Two-electron density-matrix bounds for triplet SiCO, (8e, 8o)

The model geometry, chosen for the triplet, is linear, with these bond lengths in Å: C–O 1.16; Si–C 1.82. H is the Coulomb Hamiltonian of 8 electrons in the 8 natural orbitals of a ³A₂ CASSCF/cc-pVTZ solution, with 10 inner orbitals (8 a₁, 1 b₁, 1 b₂) kept full. This finite model is defined by its integrals in double precision, and its lower bounds say nothing about the continuum.

Orbitals (C2v labels; main atomic weights):
1 (a₁): σ(C–O); O 2p 64%, C 2p 25%
2 (b₁), 3 (b₂): π(C–O); O 2p 68%, C 2p 30%
4 (b₁), 5 (b₂): mixed π; Si 3p 74%, C 2p 14%
6 (b₁), 7 (b₂): π*(C–O, Si–C); C 2p 48%, O 2p 18%, non-valence 16%
8 (a₁): σ*(C–O); C 2p 28%, C 2s 24%, O 2p 20%, non-valence 13%

The determinant Φ with occupations |22211000⟩ and unpaired spins up lies at −401.6440 hartree. E is H's lowest triplet eigenvalue, in millihartree (mEh) from there, and −E will be called the correlation energy. How closely does each positivity condition bound E, and what does it forbid?

Energy bounds are rounded outwards (lower ones down, upper ones up). The gaps and percentages that follow come from the printed numbers, and are rounded down where marked ≥.

⟨H⟩ is linear in the one- and two-electron density matrices (the moments), so its minimum under conditions that every state obeys is a lower bound, here certified in interval arithmetic. The minimizing moments are called the optimum. With annihilators a, occupations n = a†a and their total N, ⟨B†B⟩ ≥ 0 for any linear combination B of monomials aa (D), a†a† (Q) or a†a (G). For aaa (T1) or a†aa (T2), the three-electron terms cancel in ⟨B†B + BB†⟩ ≥ 0. With S_z = S = 1, the sum rules are ⟨X(N↑ − 5)⟩ = ⟨X(N↓ − 3)⟩ = ⟨XS₊⟩ = 0 for X = 1 or a†a. They fix 10 ↑↑, 15 ↑↓ and 3 ↓↓ electron pairs, and 3, 15 and 10 hole pairs. The 840 distinct moments fill blocks of these sizes.
operators | A₁ | A₂ | B₁ | B₂
D, Q, ΔS_z = 0 | 22 | 18 | 12 | 12
D, Q, ΔS_z = ±1 | 7 | 9 | 6 | 6
G, ΔS_z = 0 | 44 | 36 | 24 | 24
G, ΔS_z = ±1 | 22 | 18 | 12 | 12
T1, ΔS_z = ±1/2 | 50 | 54 | 60 | 60
T1, ΔS_z = ±3/2 | 12 | 18 | 13 | 13
T2, ΔS_z = ±1/2 | 166 | 162 | 204 | 204
T2, ΔS_z = ±3/2 | 50 | 54 | 60 | 60

H couples Φ by V = 232 mEh to a function with occupations |21111110⟩ that lies Δ = 1706 above it, so those two alone reach about Δ/2 − √(V² + Δ²/4) = −31. Full CI (604 ³A₂ functions) gives a state Ψ with the leading weights |22211000⟩ 0.945, |21111110⟩ 0.0091, |20211200⟩ 0.0064, |22011020⟩ 0.0064, |11211101⟩ 0.0055, |12111011⟩ 0.0055 and occupations 1.979, 1.958, 1.958, 1.003, 1.003, 0.038, 0.038, 0.021. Ψ proves E ≤ −127.994 and is numerically exact, so a lower bound's gap to that is its own slack. Among cheaper upper bounds, CISD (92 functions) gives −120.3, CISDT (302 functions) gives −121.7 and CISDTQ (510 functions) gives −127.800, with excitations counted by orbital occupations.

In the ladder, Pauli caps each spin orbital at one electron. An eigenvalue is the least value of a condition's mean square over B with coefficients of norm 1, and the last column has those below −10⁻⁵ of the next two conditions, at each optimum.
conditions | E ≥ | gap | gap over −E | seconds | eigenvalues
D | −3979 | 3851.006 | 3009% | 0.3 | Q −3.0, G −8.8
D+Pauli | −3166 | 3038.006 | 2374% | 0.2 | Q −1.0, G −4.8
DQ | −785 | 657.006 | 513% | 0.3 | G −1.1, T1 −0.29
DG | −138.34 | 10.346 | 8.1% | 0.4 | Q −0.019, T1 −0.018
DQG | −133.23 | 5.236 | 4.1% | 0.5 | T1 −0.0031, T2 −0.0039
DQG+T1 | −131.34 | 3.346 | 2.6% | 1 | T2 −0.0012
DQG+T2 | −128.496 | 0.502 | 0.39% | 6.2 | –
DQG+T1+T2 | −128.496 | 0.502 | 0.39% | 7.1 | –

D alone lets orbital 1 [σ(C–O)] hold 3.49 electrons, and Pauli closes 21% of the D gap.

The D+Pauli optimum violates Q, for example on orbital 1 [σ(C–O)]. For B = a†₁↑a†₁↓, B†B = (1−n₁↑)(1−n₁↓) = 1 − n₁↑ − n₁↓ + n₁↑n₁↓ has the mean 0.003 in Ψ, but −0.791 in that optimum. In all, Q closes 78% of the D+Pauli gap. Imposing this inequality alone gives E ≥ −3064, or 4.3% of the gain from Q.

The DQ optimum violates G, for example on orbitals 2, 3 [π(C–O)] and 6, 7 [π*(C–O, Si–C)]. Take B₁ = a†₇↑a₃↑, B₂ = a†₂↑a₆↑ and B₃ = a†₂↓a₆↓.
rounded mean of | Ψ | DQ
B₁†B₁ = n₃↑(1−n₇↑) = n₃↑ − n₃↑n₇↑ | 0.977 | 0.837
B₂†B₂ = (1−n₂↑)n₆↑ = n₆↑ − n₂↑n₆↑ | 0.018 | 0.121
B₃†B₃ = (1−n₂↓)n₆↓ = n₆↓ − n₂↓n₆↓ | 0.016 | 0.086
B₁†B₂ = a†₃↑a₇↑a†₂↑a₆↑ = a†₂↑a†₃↑a₇↑a₆↑ | −0.036 | −0.354
B₁†B₃ = a†₃↑a₇↑a†₂↓a₆↓ = a†₂↓a†₃↑a₇↑a₆↓ | −0.055 | −0.308
B₂†B₃ = a†₆↑a₂↑a†₂↓a₆↓ = −a†₂↓a†₆↑a₆↓a₂↑ | 0.007 | 0.001
For B = B₁ + B₂ + B₃, the last column gives ⟨B†B⟩ = 0.837 + 0.121 + 0.086 − 2×0.354 − 2×0.308 + 2×0.001 = −0.278, against 0.843 in Ψ. In all, G closes 99.2% of the DQ gap. Imposing this 3×3 block alone gives E ≥ −774, or 1.7% of the gain from G. All of G on these 4 orbitals gives E ≥ −700, or 13% of that gain.

The DG optimum violates Q, for example on orbitals 4, 5 [mixed π] and 6, 7 [π*(C–O, Si–C)]. Take B₁ = a†₆↑a†₇↑ and B₂ = a†₄↑a†₅↑.
rounded mean of | Ψ | DG
B₁†B₁ = (1−n₆↑)(1−n₇↑) = 1 − n₆↑ − n₇↑ + n₆↑n₇↑ | 0.9600 | 0.9595
B₂†B₂ = (1−n₄↑)(1−n₅↑) = 1 − n₄↑ − n₅↑ + n₄↑n₅↑ | 0.0014 | 0.0013
B₁†B₂ = a₇↑a₆↑a†₄↑a†₅↑ = a†₄↑a†₅↑a₇↑a₆↑ | 0.0362 | 0.0696
In the last column the cross term's size exceeds the Cauchy–Schwarz limit √(0.9595×0.0013) = 0.0353. For B = B₁ − 9B₂, ⟨B†B⟩ = 0.9595 + 81×0.0013 − 18×0.0696 = −0.1880, against 0.4218 in Ψ. In all, Q closes 49% of the DG gap. Imposing this 2×2 block alone gives E ≥ −137.79, or 11% of the gain from Q. All of Q on these 4 orbitals gives E ≥ −137.25, or 21% of that gain.

The DQG optimum violates T1, for example on orbitals 1 [σ(C–O)], 2 [π(C–O)] and 8 [σ*(C–O)]. For B = a₈↑a₂↓a₁↑ (braces are anticommutators), {B†, B} = n₁↑n₂↓n₈↑ + (1−n₁↑)(1−n₂↓)(1−n₈↑) = 1 − n₁↑ − n₂↓ − n₈↑ + n₁↑n₂↓ + n₁↑n₈↑ + n₂↓n₈↑ has the mean 0.0009 in Ψ, but −0.0006 in that optimum. In all, T1 closes 36% of the DQG gap. Imposing this inequality alone gains next to nothing. All of T1 on these 3 orbitals gives E ≥ −133.19, or 2.1% of the gain from T1.

The DQG optimum violates T2, for example on orbitals 1 [σ(C–O)], 4 [mixed π], 6 [π*(C–O, Si–C)] and 8 [σ*(C–O)]. Take B₁ = a†₆↓a₈↓a₁↓ and B₂ = a†₄↓a₈↓a₁↓.
rounded mean of | Ψ | DQG
{B₁†, B₁} = n₁↓(1−n₆↓)n₈↓ + (1−n₁↓)n₆↓(1−n₈↓) = n₆↓ − n₁↓n₆↓ + n₁↓n₈↓ − n₆↓n₈↓ | 0.0011 | 0.0002
{B₂†, B₂} = n₁↓(1−n₄↓)n₈↓ + (1−n₁↓)n₄↓(1−n₈↓) | 0.0008 | −0.0001
{B₁†, B₂} = −[n₁↓n₈↓ − (1−n₁↓)(1−n₈↓)]a†₄↓a₆↓ = (1 − n₁↓ − n₈↓)a†₄↓a₆↓ | −0.0001 | 0.0006
The last column's −0.0001 for B₂ is already impossible, and the cross term makes it worse. For B = B₁ − B₂, ⟨B†B + BB†⟩ = 0.0002 − 0.0001 − 2×0.0006 = −0.0011, against 0.0021 in Ψ. In all, T2 closes 90% of the DQG gap. Imposing this 2×2 block alone gains next to nothing. All of T2 on these 4 orbitals gives E ≥ −133.15, or 1.7% of the gain from T2.

The DQG+T1 optimum violates T2, for example on orbitals 1 [σ(C–O)], 2, 3 [π(C–O)], 6, 7 [π*(C–O, Si–C)] and 8 [σ*(C–O)]. Take B₁ = a†₆↑a₈↓a₂↓, B₂ = a†₇↑a₈↓a₃↓ and B₃ = a†₈↑a₈↓a₁↓.
rounded mean of | Ψ | DQG+T1
{B₁†, B₁} = n₂↓(1−n₆↑)n₈↓ + (1−n₂↓)n₆↑(1−n₈↓) = n₆↑ − n₂↓n₆↑ + n₂↓n₈↓ − n₆↑n₈↓ | 0.01683 | 0.01819
{B₂†, B₂} = n₃↓(1−n₇↑)n₈↓ + (1−n₃↓)n₇↑(1−n₈↓) | 0.01683 | 0.01819
{B₃†, B₃} = n₁↓(1−n₈↑)n₈↓ + (1−n₁↓)n₈↑(1−n₈↓) | 0.00098 | 0.00075
{B₁†, B₂} = −[n₈↓ + (1−n₈↓)]a†₂↓a†₇↑a₆↑a₃↓ = −a†₂↓a†₇↑a₆↑a₃↓ | 0.00395 | 0.00426
{B₁†, B₃} = −[n₈↓ + (1−n₈↓)]a†₂↓a†₈↑a₆↑a₁↓ = −a†₂↓a†₈↑a₆↑a₁↓ | 0.00269 | 0.00310
{B₂†, B₃} = −[n₈↓ + (1−n₈↓)]a†₃↓a†₈↑a₇↑a₁↓ = −a†₃↓a†₈↑a₇↑a₁↓ | 0.00269 | 0.00310
For B = B₁ + B₂ − 6B₃, the last column gives ⟨B†B + BB†⟩ = 0.01819 + 0.01819 + 36×0.00075 + 2×0.00426 − 12×0.00310 − 12×0.00310 = −0.00250, against 0.01228 in Ψ. In all, T2 closes 85% of the DQG+T1 gap. Imposing this 3×3 block alone gains next to nothing. All of T2 on these 6 orbitals gives E ≥ −131.31, or 1.1% of the gain from T2.

The optima's moments, here and above, are uncertified. In this selection, n with no arrow counts both spins, and S is an orbital's spin.
rounded mean of | Ψ | DQG+T1+T2 | DQG+T1 | DQG | DQ
n₁ | 1.979 | 1.979 | 1.978 | 1.978 | 1.778
n₂, n₃ | 1.958 | 1.957 | 1.955 | 1.953 | 1.715
n₄, n₅ | 1.003 | 1.003 | 1.004 | 1.005 | 1.036
n₆, n₇ | 0.038 | 0.039 | 0.041 | 0.043 | 0.249
n₈ | 0.021 | 0.021 | 0.022 | 0.022 | 0.221
a†₆↑a†₆↓a₂↓a₂↑ | −0.081 | −0.082 | −0.084 | −0.083 | −0.286
a†₈↑a†₈↓a₁↓a₁↑ | −0.056 | −0.056 | −0.059 | −0.059 | −0.229
a†₈↑a†₈↓a₂↓a₂↑ | −0.013 | −0.013 | −0.015 | −0.025 | −0.001
S₄·S₅ | 0.246 | 0.246 | 0.245 | 0.244 | 0.205
S₂·S₆ | −0.011 | −0.011 | −0.011 | −0.011 | 0.005

So −128.496 ≤ E ≤ −127.994. CISD provably holds at least 120.3/133.23 ≥ 90.2% of the correlation energy by DQG, and 120.3/128.496 ≥ 93.6% by DQG+T1+T2.